Closed-form bounds for a benzenoid C₃₃H₁₉ radical of eight rings in the Hubbard model

The molecule is C₃₃H₁₉, with the SMILES [CH]1C=CC=C2C=C3C(=CC=C4C=C5C(=CC6=CC7=CC=CC=C7C7=CC=CC5=C67)C=C43)C=C12. Its 33 carbons, numbered in that order, have one π orbital each, and the 40 bonds are 1–2–…–29, 30–31, 32–33, 1–33, 5–33, 7–31, 8–32, 11–31, 13–28, 14–30, 16–29, 18–23 and 24–29. The Hamiltonian is H = −t Σ hᵢⱼ + U Σ nᵢ↑nᵢ↓, where hᵢⱼ = Σσ (c†ᵢσ cⱼσ + h.c.) hops along a bond. Here t = 1 and U = 8, so energies are in units of t.

We bracket E₀, the lowest energy of this finite lattice model with 33 π electrons, from the bond graph and its spectrum. Working figures are rounded, while bounds come from interval arithmetic.

Bounds are rounded outwards (lower ones down, upper ones up), and working figures to the nearest. Gaps and percentages come from the printed bounds.

The graph is bipartite, with the 17 atoms 1, 3, 5, 7, 9, 11, 13, 15, 17, 19, 21, 23, 25, 27, 29, 30 and 32 on one sublattice and 16 on the other, so by Lieb's theorem the ground state has spin 1/2. Its adjacency matrix A has one zero eigenvalue, and the others are ±x, where y = x² solves y¹⁶ − 40y¹⁵ + 719y¹⁴ − … + 5036 = 0. So x = 2.5935, 2.4610, 2.2383, 2.0422, 1.8254, 1.6813, 1.4870, 1.4591, 1.2966, 1.1947, 1.1493, 1 (twice), 0.7322, 0.5868 and 0.4776. Dropping the repulsion gives E₀ ≥ −2Σx ≥ −46.450.

Langer and Mattis's bound splits H − 66 by spin, into two copies of Tσ + 2Σsᵢ(nᵢσ − ½), where Tσ is one spin's hopping and sᵢ = 2nᵢ,−σ − 1 = ±1 is conserved. With s the diagonal matrix of those signs, each is at least −½tr√(A² + 4 − 2(As + sA)). Changing sign on one sublattice reverses only the last term, so by concavity it can be dropped:
E₀ ≥ 66 − tr√(A² + 4) ≈ 66 − 2(3.2751 + 3.1712 + 3.0017 + 2.8584 + 2.7078 + 2.6128 + 2.4922 + 2.4757 + 2.3835 + 2.3297 + 2.3067 + 2×2.2361 + 2.1298 + 2.0843 + 2.0562) − 2 = −16.7146, and the certified bound is E₀ ≥ −16.715.

Counting closed walks avoids the eigenvalues. From tr A² = 80, Jensen's inequality gives E₀ ≥ 66 − 33√(80/33 + 4) ≥ −17.643. The graph has 40 bonds, 61 two-bond paths, 93 three-bond paths, 14 three-armed stars and eight 6-cycles, so tr A⁴ = 2×40 + 4×61 = 324 and tr A⁶ = 2×40 + 12×61 + 6×93 + 12×14 + 12×8 = 1634. The Gauss rule with these moments of y = x² has nodes at the roots of 2146y² − 14001y + 12872, 1.1073 and 5.4169, with weights 22.9158 and 10.0842. It can only overestimate √(y + 4), whose fourth derivative is negative, so E₀ ≥ −16.734, which recovers 98% of the 0.928 that Jensen lost.

For upper bounds, let the two spins fill the negative levels of −A with opposite staggered potentials ±Δ. At Δ = 3.7, with ω = √(x² + Δ²), each eigenvalue ±x contributes −x²/ω to the hopping energy and Δ/ω to the total staggered moment.

x | eigenvalues | ω | x²/ω | Δ/ω
2.5935 | 2 | 4.5184 | 1.4886 | 0.8189
2.4610 | 2 | 4.4437 | 1.3629 | 0.8326
2.2383 | 2 | 4.3243 | 1.1586 | 0.8556
2.0422 | 2 | 4.2262 | 0.9868 | 0.8755
1.8254 | 2 | 4.1258 | 0.8076 | 0.8968
1.6813 | 2 | 4.0641 | 0.6955 | 0.9104
1.4870 | 2 | 3.9876 | 0.5545 | 0.9279
1.4591 | 2 | 3.9773 | 0.5353 | 0.9303
1.2966 | 2 | 3.9206 | 0.4288 | 0.9437
1.1947 | 2 | 3.8881 | 0.3671 | 0.9516
1.1493 | 2 | 3.8744 | 0.3409 | 0.9550
1.0000 | 4 | 3.8328 | 0.2609 | 0.9654
0.7322 | 2 | 3.7718 | 0.1421 | 0.9810
0.5868 | 2 | 3.7462 | 0.0919 | 0.9877
0.4776 | 2 | 3.7307 | 0.0611 | 0.9918
0.0000 | 1 | 3.7000 | 0.0000 | 1.0000

The hopping energy is −19.0870, and the moment per atom is m = 0.92664. Each atom's double occupancy is (1 − mᵢ²)/4, and uneven moments only lower the total, so this spin-density wave's repulsion is at most 66(1 − m²) ≈ 9.3283, and E₀ ≤ −9.758. A self-consistent unrestricted determinant reaches −9.771, with |n↑ − n↓| = 0.94 (1, 2, 3, 4, 6, 9, 10, 12, 15, 17, 19, 20, 21, 22, 25, 26, 27, 30, 32) and 0.91 (5, 7, 8, 11, 13, 14, 16, 18, 23, 24, 28, 29, 31, 33) on the atoms in brackets.

A product of singlets puts the six-electron ground state on the hexagons {1, 2, 3, 4, 5, 33}, {11, 12, 13, 14, 30, 31}, {18, 19, 20, 21, 22, 23} and {24, 25, 26, 27, 28, 29} (at most −2.0481 each) and the two-electron one on 6–7, 8–32, 9–10 and 16–17 (4 − √20 = −0.4721 each), and leaves one electron on atom 15. The other 12 bonds average to zero, so E₀ ≤ −10.080.

With the product of singlets, −16.715 ≤ E₀ ≤ −10.080, a gap of 66% of that state's binding energy from separate atoms. Redoing the closed-form constructions at other U gives:

U | E₀ ≥ | ≤ spin-density wave | ≤ product of singlets | gap to the best of these
0.5 | −42.666 | −42.328 | −36.163 | 0.80%
1 | −39.298 | −38.208 | −32.650 | 2.9%
2 | −33.660 | −30.037 | −26.581 | 12%
4 | −25.629 | −18.295 | −17.988 | 40%
16 | −9.450 | −4.968 | −5.226 | 81%